Is there a bond in the 1sσ state of an electron and the charges 1 and 0.8?

An electron in ℝ³ has H = −½Δ − 1/r_A − 0.8/r_B in atomic units, with A and B fixed R apart. In ξ = (r_A+r_B)/R and η = (r_B−r_A)/R, the level that becomes 1s in the united atom, 1sσ, has axial angular momentum m = 0, no node in ξ and no node in η. With its energy E(R), does W = E + 0.8/R have a well, or dip under its limit at infinite R?

Bounds are rounded outwards (lower ones down, upper ones up), with the well's depth and R²E rounded down, and distances after "good to" up. The percentage comes from the printed numbers.

At large R, 1sσ becomes A's n = 1 parabolic state with n₁ = 0, n₂ = 0, at −1/2. There W ≈ −1/2 − 36/(25R⁴) (uncertified), which attracts at long range through the induced dipole.

With E = −2p²/R², 2r_Ar_B(H−E) is the sum of X = −∂(ξ²−1)∂ + p²(ξ²−1) − 1.8Rξ on ξ > 1 and Y = −∂(1−η²)∂ + p²(1−η²) − 0.2Rη on |η| < 1. X's lowest eigenvalue α and Y's lowest β grow with p and cancel at the level, so 1sσ lies above a trial energy exactly when α + β > 0 there. On Laguerre and Legendre series, X and Y are diagonal plus a sum of squares. Dropping the squares beyond a cut gives exact floors under α and β, and zeroing the coefficients beyond it gives ceilings.
An uncertified scan of the curve suggests three distances, and their energies the trial value W = −0.545, where p² = 0.4R + 0.2725R²:
R = 1.5, p² ≈ 1.2131: α ≥ −0.74 and β ≥ 0.76, so α + β ≥ 0.02.
R = 2, p² ≈ 1.8900: α ≤ −1.173 and β ≤ 1.164, so α + β ≤ −0.009.
R = 2.5, p² ≈ 2.7031: α ≥ −1.60 and β ≥ 1.61, so α + β ≥ 0.01.
So W is under −0.545 at 2 but above it at 1.5 and 2.5, and has a minimum between. Shorter cuts at N Laguerre and L Legendre terms show how many that takes:
N | L | W(1.5) ≥ | W(2) ≤ | W(2.5) ≥ | well? | time
2 | 2 | −1.1012 | −0.5305 | −1.3288 | undecided | 4 ms
2 | 4 | −0.5313 | −0.5478 | −0.5476 | yes | 4 ms
2 | 6 | −0.5305 | −0.5478 | −0.5423 | yes | 4 ms

Closer triples narrow it. W(2) is at least 0.00065 under W(1.9) and 0.00018 under W(2.1). W(2.02) is at least 2.3×10⁻⁵ under W(2) and 8.2×10⁻⁶ under W(2.04). W(2.024) is at least 2.5×10⁻⁷ under W(2.022) and 5.7×10⁻⁸ under W(2.026). So a minimum lies within 0.002 of 2.024, where W ≤ −0.5479.

Here are more enclosures along 1sσ. The kinetic energy T, and W's slope, which the virial theorem gives as −(W+T)/R from unrounded values, are uncertified.
R | E | W + 1/2 | T | slope
1.2 | [−1.1522, −1.1521] | [0.0144, 0.0146] | 0.763 | −0.23
1.6 | [−1.0375, −1.0374] | [−0.0375, −0.0374] | 0.634 | −0.060
2 | [−0.9480, −0.9479] | [−0.0480, −0.0479] | 0.552 | −0.002
2.5 | [−0.8621, −0.8620] | [−0.0421, −0.0420] | 0.492 | 0.020
3.2 | [−0.7766, −0.7765] | [−0.0266, −0.0265] | 0.458 | 0.021
5.1 | [−0.6610, −0.6609] | [−0.0042, −0.0040] | 0.483 | 0.0042
8 | [−0.6005, −0.6004] | [−0.0005, −0.0004] | 0.499 | 0.0002

To cover the gaps between these points, note that the product RE falls as R grows, with slope −T. So a floor under E at R keeps W ≥ −0.59 inwards as far as (RE + 0.8)/(−0.59):
E(8) ≥ −0.601 gives RW ≥ −4.008, good to 6.8.
E(6.8) ≥ −0.619 gives RW ≥ −3.4092, good to 5.8.
E(5.8) ≥ −0.64 gives RW ≥ −2.912, good to 4.94.
E(4.94) ≥ −0.667 gives RW ≥ −2.49498, good to 4.23.
E(4.23) ≥ −0.7 gives RW ≥ −2.161, good to 3.67.
E(3.67) ≥ −0.736 gives RW ≥ −1.90112, good to 3.23.
E(3.23) ≥ −0.774 gives RW ≥ −1.70002, good to 2.89.
E(2.89) ≥ −0.811 gives RW ≥ −1.54379, good to 2.62.
E(2.62) ≥ −0.845 gives RW ≥ −1.4139, good to 2.4.
E(2.4) ≥ −0.878 gives RW ≥ −1.3072, good to 2.22.
In all, 21 steps reach 0, the shortest 0.13 long at R = 1.93. W ≥ −0.555 takes 55 steps (0.2 s). W ≥ −0.549 takes 144 steps (0.5 s).

As the lowest level of its symmetry, 1sσ also has a concave R²E, since in lengths scaled by R it is the minimum of expectation values that are linear in R. So its chords are floors. W ≥ −0.555 takes 9 chords, among them (coefficients rounded)
1 to 1.5: R²E from −1.2214 to −2.393, so W ≥ 1.1218/R² − 1.5432/R ≥ −0.5308
1.5 to 2: R²E from −2.393 to −3.792, so W ≥ 1.804/R² − 1.998/R ≥ −0.5533
2 to 2.5: R²E from −3.792 to −5.388, so W ≥ 2.592/R² − 2.392/R ≥ −0.5519
2.5 to 3: R²E from −5.388 to −7.179, so W ≥ 3.567/R² − 2.782/R ≥ −0.5425
3 to 4: R²E from −7.179 to −11.41, so W ≥ 5.514/R² − 3.431/R ≥ −0.5338
The closer floor −0.5481 takes 15 chords.

So the least W for R ≤ 8 is in [−0.5481, −0.5479], a gap of 0.42% of the depth 0.0479 that comes next. 1sσ is bound by at least 0.0479 hartree (1.3 eV) against −1/2. Multiplying both charges by t, at R/t, multiplies E by t² and the repulsion by t³, so it stays bound for t < 1 + 0.0479×2.024/0.8, which is at least 1.12.